Ground-state bootstrap of a double well coupled to three harmonic modes

On the whole of ℝ⁴, with ħ = 1, H = ½(p_x² + p_y² + p_z² + p_w²) + V and
  V = 0.5(x² − 2)² + (y − x²/2)² + 0.5(z − x²/2)² + 2(w − x)².
Bound the ground energy E₀ on both sides.

Bounds, including derived ones, are rounded outwards (lower ones down, upper ones up). Widths and growth factors come from the printed numbers, and keep two significant digits.

Expanded, V = 0.875x⁴ − x²y − 0.5x²z − 4xw + y² + 0.5z² + 2w² + 2. The ground state is invariant under (x, w) → (−x, −w). The partial derivatives of V are
  V_x = 3.5x³ − 2xy − xz − 4w
  V_y = −x² + 2y
  V_z = −0.5x² + z
  V_w = −4x + 4w
Stationarity, ⟨[H, O]⟩ = 0, gives
  O = xp_x: ⟨p_x²⟩ = 3.5⟨x⁴⟩ − 2⟨x²y⟩ − ⟨x²z⟩ − 4⟨xw⟩
  O = yp_y: ⟨p_y²⟩ = −⟨x²y⟩ + 2⟨y²⟩
  O = zp_z: ⟨p_z²⟩ = −0.5⟨x²z⟩ + ⟨z²⟩
  O = wp_w: ⟨p_w²⟩ = −4⟨xw⟩ + 4⟨w²⟩
  O = p_y: −⟨x²⟩ + 2⟨y⟩ = 0
  O = p_z: −0.5⟨x²⟩ + ⟨z⟩ = 0
So E₀ = ⟨ε⟩, with ε = 2.625x⁴ − 2.5x²y − 1.25x²z − 8xw + 2y² + z² + 4w² + 2.

Every state has ⟨O†O⟩ ≥ 0, and the ground state also has ⟨O†[H, O]⟩ ≥ 0, as O cannot lower its energy. For O = ∂_x + W, with a polynomial W, these are ⟨P⟩ ≥ 0 and ⟨N⟩ ≥ 0, where
  P = xV_x + W² − W_x, N = ½V_xx − 2WV_x + 0.5|∇W|², and likewise in the other variables.

From below:
  O = ∂_x + 1.5x − 1.3w: P₁ = 3.5x⁴ − 2x²y − x²z + 2.25x² − 7.9xw + 1.69w² − 1.5
  O = ∂_y + 1.4y − 0.7x²: P₂ = 0.49x⁴ − 2.96x²y + 3.96y² − 1.4
  O = ∂_z + z − 0.5x²: P₃ = 0.25x⁴ − 1.5x²z + 2z² − 1
  O = ∂_w − 1.3x + 1.4w: P₄ = 1.69x² − 7.64xw + 5.96w² − 1.4
  ε − 0.5P₁ − 0.5P₂ − 0.5P₃ − 0.5P₄ = 0.505x⁴ − 0.02x²y − 1.97x² − 0.23xw + 0.02y² + 0.175w² + 4.65
This equals 2.5 + Σ vᵀGv, where the positive pivots of G's Gaussian elimination show that it is a sum of squares:
  v = (y, x², 1), G = [0.02, −0.01, 0; −0.01, 0.505, −1.025; 0, −1.025, 2.15], pivots ≈ 0.020, 0.50, 0.049
  v = (w, x), G = [0.175, −0.115; −0.115, 0.08], pivots ≈ 0.18, 0.0044
Hence E₀ ≥ 2.5.

Give weight 1 to x and weight 2 to y, z, w and each momentum. Both conditions, for all O up to a total weight, and stationarity, for products of two such O, form a semidefinite program in the moments. Its least and greatest ⟨H⟩ bound E₀, and its duals are checked exactly. The width between the bounds is relative to the zero-point energy, E₀ − min V ≈ 3.89.

constraints | free moments | lower | upper | width | seconds
⟨V⟩ with position moments only | 11 | 0 | none | — | 0.009
weight 2, without ⟨O†[H, O]⟩ ≥ 0 | 8 | 2.65 | none | — | 0.01
weight 2 (10 operators) | 8 | 2.65 | 4.37 | 0.44 | 0.04
weight 3 (18 operators) | 24 | 3.74 | 4.26 | 0.13 | 0.06
weight 4 (54 operators) | 66 | 3.88576 | 3.923 | 0.0096 | 0.9
weight 5 (90 operators) | 176 | 3.886345 | 3.8876 | 3.2×10⁻⁴ | 13

Trial states give E₀ ≤ 4.19 (Hartree product) and E₀ ≤ 3.886403 (26 oscillator states a variable). The bootstrap's upper bound passes the first at weight 4.

With constraints left out at weight 4, each bound's distance from the opposite end of the best interval, [3.886345, 3.886403], grows by the factor in brackets:

restriction | lower | upper
⟨O†[H, O]⟩ ≥ 0 only to weight 3, stationarity kept | 3.77 (×180) | 4.25 (×9.9)
⟨O†O⟩ only to weight 3 | 3.8792 (×11) | 3.938 (×1.4)
no O of weight 4 acts on y | 3.8815 (×7.6) | 3.934 (×1.3)
no O of weight 4 acts on z | 3.8822 (×6.5) | 3.931 (×1.2)
no O of weight 4 acts on w | 3.869 (×27) | 3.946 (×1.6)

The same constraints bound other means. The further columns are uncertified.

mean of | certified at weight 4 | a loose optimum at weight 2, without ⟨O†[H, O]⟩ ≥ 0 | Hartree product state
y | [0.649, 0.699] | 1.01 | 0.76
z | [0.649, 0.699] | 1.01 | 0.76
x² | [1.299, 1.398] | 2.02 | 1.52
y² | [0.855, 0.919] | 1.37 | 0.93
z² | [0.985, 1.050] | 1.52 | 1.08
w² | [1.38, 1.52] | 2.03 | 1.63
x²y² | [1.40, 1.58] | not fixed | 1.41
z²w² | [1.58, 1.81] | not fixed | 1.75
y²w² | [1.43, 1.64] | not fixed | 1.51

The covariance of x² and y² is in [0.11, 0.47], so they are correlated. The variance of w is at least 1.38, so the dipole sum rule makes its polarizability at least 4 × 1.38² ≥ 7.617. The harmonic approximation min V + ½Σω, with min V ≈ 0 and ω ≈ 0.83, 1.21, 1.81, 4.43, gives 4.14, which is provably too high.